Seven quantum particles joined as a network of 10 bonds: bounds from springs

Seven distinguishable particles of mass 1 move in the three-dimensional continuum at zero total momentum. They are bonded along 12, 13, 14, 15, 23, 24, 26, 34, 36, 47, and H = Σpᵢ²/2mᵢ + Σ_bonds v(r), with ħ = 1. Bound the ground-state energy E for v = ln r and v = r.

Bounds are rounded outwards (lower ones down, upper ones up), and the constants in their formulas in the safe direction. Percentages come from the printed numbers.

If the kinetic energy is at least Σap², with each p conjugate to its bond, then E is at least the sum of the lowest levels e(a) of ap² + v. The naive split divides each particle's 1/2m equally among its bonds. Any springs kr²/2 on the bonds give a split that wastes nothing: if their ground state has ⟨r²⟩ = (3/2)D on a bond, then a = kD²/2 and p = Σₗ⟨rₗ·r⟩pₗ/⟨r²⟩ (optimized Hall–Post). In the tables D, a and e are rounded down in turn, and sums count each bond of a row. For k = 1 the normal modes' z = ω² solve (z − 1)(z − 5)(z² − 6z + 4)(z² − 8z + 14) = 0, and are 0.764, 1, 2.59, 5, 5.24, 5.41, so Σω = ΣD ≈ 10.33.
bonds | naive a | D | a
12, 13, 24, 34 | 1/8 + 1/8 = 1/4 | 0.93799 | 0.43991
14 | 1/8 + 1/8 = 1/4 | 0.94868 | 0.44999
15, 47 | 1/8 + 1/2 = 5/8 | 1.30345 | 0.84949
23 | 1/8 + 1/8 = 1/4 | 0.89442 | 0.39999
26, 36 | 1/8 + 1/4 = 3/8 | 1.06561 | 0.56776

For v = ln r, scaling gives e(a) ≥ 1.04433 + (ln a)/2. The best springs obey k ∝ 1/D, solved by iteration (0.05 s) and rounded.
bond | naive e | e at k = 1 | tuned k | D | a | e
12 (×4) | 0.3511 | 0.6337 | 0.95 | 0.9746 | 0.4511 | 0.6462
14 | 0.3511 | 0.6450 | 0.93 | 0.9950 | 0.4603 | 0.6563
15 (×2) | 0.8093 | 0.9627 | 0.53 | 1.7519 | 0.8133 | 0.9410
23 | 0.3511 | 0.5861 | 1 | 0.9245 | 0.4273 | 0.6191
26 (×2) | 0.5539 | 0.7613 | 0.78 | 1.1823 | 0.5451 | 0.7409
Summing over bonds gives E ≥ 4.8330 (naive), 7.2139 (k = 1) and 7.2240 (tuned k). Parabolas α + 0.519 kr²/2 that touch v lie above it, so envelope theory gives Σα + (3/2)Σω ≤ −0.6985 + 13.8828 × √0.519, and E ≤ 9.3029. A Gaussian with variances sD has ⟨H⟩ ≤ 3.4707/s + 5 ln s + 4.2834, so E ≤ 7.4580 at s = 0.694. Write it as exp(−ρ²/4s). Any function of this hyperradius ρ sees at most −0.77127∇² + 10 ln ρ − 9.8855 in 18 dimensions, the operator that reproduces those terms, so E ≤ 7.4120.
Thus 7.2240 ≤ E ≤ 7.4120. Relative to ⟨T⟩ = 5, the three splits fall short by 52%, 4.0% and 3.8%, and the envelope misses by 38%. Tuning the springs closes 5% of the gap left at k = 1.

For v = r, scaling gives e(a) ≥ 2.3381 a^(1/3). The best springs obey k ∝ 1/√D, solved by iteration (0.04 s) and rounded.
bond | naive e | e at k = 1 | tuned k | D | a | e
12 (×4) | 1.472 | 1.77821 | 0.98 | 0.95275 | 0.44478 | 1.78475
14 | 1.472 | 1.79169 | 0.97 | 0.96722 | 0.45372 | 1.79663
15 (×2) | 1.999 | 2.21436 | 0.79 | 1.45506 | 0.83629 | 2.20283
23 | 1.472 | 1.72271 | 1 | 0.90721 | 0.41151 | 1.73909
26 (×2) | 1.686 | 1.93605 | 0.9 | 1.11344 | 0.55788 | 1.92476
Summing over bonds gives E ≥ 16.202 (naive), 18.92806 (k = 1) and 18.92990 (tuned k). Parabolas α + 0.813 kr²/2 that touch v lie above it, so envelope theory gives Σα + (3/2)Σω ≤ 6.683 + 14.826 × √0.813, and E ≤ 20.052. A Gaussian with variances sD has ⟨H⟩ ≤ 3.7063/s + 16.538 √s, so E ≤ 18.985 at s = 0.586. Functions of its hyperradius see at most −0.82363∇² + 3.9526 ρ in 18 dimensions, so E ≤ 18.974.
Thus 18.92990 ≤ E ≤ 18.974. Relative to the best upper bound, the three splits fall short by 15%, 0.24% and 0.23%, and the envelope misses by 5.7%. Tuning the springs closes 4% of the gap left at k = 1.